Handy–Bessis bounds for a linear rotor in the potential −3 cos θ − 10 cos²θ, with M = 0

A linear rigid rotor at an angle θ to a field has H = J² + V, with V = −3 cos θ − 10 cos²θ, in units of its rotational constant. Its angular momentum about the field is M = 0, and J is not truncated. Bound the lowest level of this sector, E₀.

Bounds, including derived ones, are rounded outwards (lower ones down, upper ones up). Widths and widening factors come from the printed numbers, and keep two significant digits.

Let z = cos θ, with a prime for d/dz. The lowest state has no node, so μₜ = ∫zᵗψ dz are the moments of a positive measure. For a test function h, (H − E)h = R with
  R = (z² − 1)h″ + 2zh′ + (−10z² − 3z − E)h.
At E = E₀, ∫Rψ dz = 0. Taking h = zᵗ gives
  −10μₜ₊₂ − 3μₜ₊₁ + [t(t + 1) − E]μₜ − t(t − 1)μₜ₋₂ = 0
With μ₀ = 1, in terms of E and μ₁,
  μ₂ = −0.1E − 0.3μ₁
  μ₃ = 0.03E + 0.29μ₁ − 0.1Eμ₁
  μ₄ = −0.2 − 0.069E + 0.01E² − 0.267μ₁ + 0.06Eμ₁
  μ₅ = (600 + 567E − 60E² − 1719μ₁ − 1670Eμ₁ + 100E²μ₁)/10000
  μ₆ = (−41800 − 1501E + 2870E² − 100E³ − 12243μ₁ + 19680Eμ₁ − 900E²μ₁)/100000

Their Hankel matrix must be positive, also when weighted by 1 − z². For instance,
  μ₂ − μ₁² = −0.1E − 0.3μ₁ − μ₁² ≥ 0
  μ₂μ₄ − μ₃² = 0.02E + 0.006E² − 0.001E³ + 0.06μ₁ + 0.03Eμ₁ − 0.003E²μ₁ − 0.004μ₁² + 0.04Eμ₁² − 0.01E²μ₁² ≥ 0
Where that fails, some h has R > 0, which the integral above forbids at E₀. At E = −7.8,
  h = z⁴ + 0.6z² + 0.37
  h′ = 4z³ + 1.2z
  h″ = 12z² + 1.2
  R = −10z⁶ − 3z⁵ + 21.8z⁴ − 1.8z³ − 7.42z² − 1.11z + 1.686
R is positive for −1 < z < 1, with minimum 0.084 at z ≈ 0.587. As h > 0 too, the local energy E + R/h exceeds E, and E₀ > −7.8 (Barta).
At E = −7.28,
  h = z⁶ + z⁵ + z⁴ + 2z³ + 2.5z² + 1.35z + 0.7
  h′ = 6z⁵ + 5z⁴ + 4z³ + 6z² + 5z + 1.35
  h″ = 30z⁴ + 20z³ + 12z² + 12z + 5
  R = −10z⁸ − 13z⁷ + 36.28z⁶ + 14.28z⁵ − 33.72z⁴ − 2.44z³ + 10.15z² − 1.572z + 0.096
R is positive for −1 < z < 1, with minimum 0.033 at z ≈ 0.0836. Also h > 0, so E₀ > −7.28.
At E = −6.6,
  h = −z⁴ − 2z³ − 1.2z + 0.03
  h′ = −4z³ − 6z² − 1.2
  h″ = −12z² − 12z
  R = 10z⁶ + 23z⁵ − 20.6z⁴ − 25.2z³ + 15.3z² + 1.59z + 0.198
R is positive for −1 < z < 1, with minimum 0.055 at z ≈ 0.777. Here h changes sign at z ≈ 0.0250. Kept only where h < 0, so that hR < 0, the test function is a trial state of energy below E, so E₀ < −6.6.
At E = −7.19,
  h = −z⁶ − z⁵ − z⁴ − 2.6z³ − 2z² − 1.83z − 0.52
  h′ = −6z⁵ − 5z⁴ − 4z³ − 7.8z² − 4z − 1.83
  h″ = −30z⁴ − 20z³ − 12z² − 15.6z − 4
  R = 10z⁸ + 13z⁷ − 36.19z⁶ − 8.19z⁵ + 30.61z⁴ − 5.594z³ − 3.69z² + 0.3423z + 0.2612
R is positive for −1 < z < 1, with minimum 0.026 at z ≈ 0.430. Here h changes sign at z ≈ −0.370, so E₀ < −7.19.
The table has the best bounds found as more moments are used, each with an exactly checked h. Diagonalization guides the search for E. The interval's width is relative to the first excitation energy in this sector, E₁ − E₀ ≈ 4.75.

moments up to | matrix size | E₀ | width | seconds
z² | 2 | [−13.1, 0.3] | 2.8 | 0.02
z⁴ | 3 | [−9.2, −2.9] | 1.3 | 0.02
z⁶ | 4 | [−7.60, −6.77] | 0.17 | 0.03
z⁸ | 5 | [−7.263, −7.202] | 0.013 | 0.04
z¹⁰ | 6 | [−7.2336, −7.2309] | 5.7×10⁻⁴ | 0.04
z¹² | 7 | [−7.232279, −7.232207] | 1.5×10⁻⁵ | 0.05
z¹⁴ | 8 | [−7.2322434, −7.2322420] | 2.9×10⁻⁷ | 0.06
z¹⁶ | 9 | [−7.23224274, −7.23224271] | 6.3×10⁻⁹ | 0.08

With moments up to z⁸: leaving out the matrix weighted by 1 − z² widens the interval to [−50.6, −6.6], by a factor of 720.

Perturbation theory about the free rotor multiplies its lowest state by 1 + h₁ + h₂ + …, with
  h₁ = (9z + 10z²)/6
  h₂ = (270z + 161z² + 180z³ + 90z⁴)/108
Its partial sums, of the terms as rounded, compare with the best bounds on E₀ as follows.

order | energy term | sum | (sum − nearer bound)/(E₁ − E₀)
0 and 1 | −10/3 ≈ −3.333 | −3.333 | 0.82
2 | −161/54 ≈ −2.981 | −6.314 | 0.19
3 | −6470/1701 ≈ −3.804 | −10.118 | −0.61
4 | ≈ −3.484 | −13.602 | −1.3
5 | ≈ 1.839 | −11.763 | −0.95
6 | ≈ 15.782 | 4.019 | 2.4

Let E* be the lowest level for M = 1. With test functions (1 − z²)^(1/2) h,
  R = (z² − 1)h″ + 4zh′ + (−10z² − 3z + 2 − E)h
  −10μₜ₊₂ − 3μₜ₊₁ + [(t + 1)(t + 2) − E]μₜ − t(t − 1)μₜ₋₂ = 0
  μ₂ = 0.2 − 0.1E − 0.3μ₁
  μ₃ = −0.06 + 0.03E + 0.69μ₁ − 0.1Eμ₁
  μ₄ = 0.058 − 0.149E + 0.01E² − 0.567μ₁ + 0.06Eμ₁
At E = −1.7,
  h = z⁶ + z⁵ + 2z⁴ + 3.1z³ + 4.6z² + 3.34z + 2.5
  h′ = 6z⁵ + 5z⁴ + 8z³ + 9.3z² + 9.2z + 3.34
  h″ = 30z⁴ + 20z³ + 24z² + 18.6z + 9.2
  R = −10z⁸ − 13z⁷ + 34.7z⁶ + 6.7z⁵ − 21.9z⁴ + 0.07z³ + 4z² − 0.382z + 0.05
R is positive for −1 < z < 1, with minimum 0.039 at z ≈ 0.635. Also h > 0, so E* > −1.7.
At E = −1.63,
  h = −z⁶ − 2z⁵ − 3z⁴ − 4.8z³ − 6.7z² − 5.3z − 3.63
  h′ = −6z⁵ − 10z⁴ − 12z³ − 14.4z² − 13.4z − 5.3
  h″ = −30z⁴ − 40z³ − 36z² − 28.8z − 13.4
  R = 10z⁸ + 23z⁷ − 21.63z⁶ − 30.26z⁵ + 16.51z⁴ + 9.276z³ − 3.121z² − 0.749z + 0.2231
R is positive for −1 < z < 1, with minimum 0.015 at z ≈ 0.273. Here h < 0, so the local energy E + R/h is below E, and E* < −1.63.
Moments up to z¹⁶ put E* in [−1.65842059, −1.65842057], and E* − E₀ in [5.57382212, 5.57382217].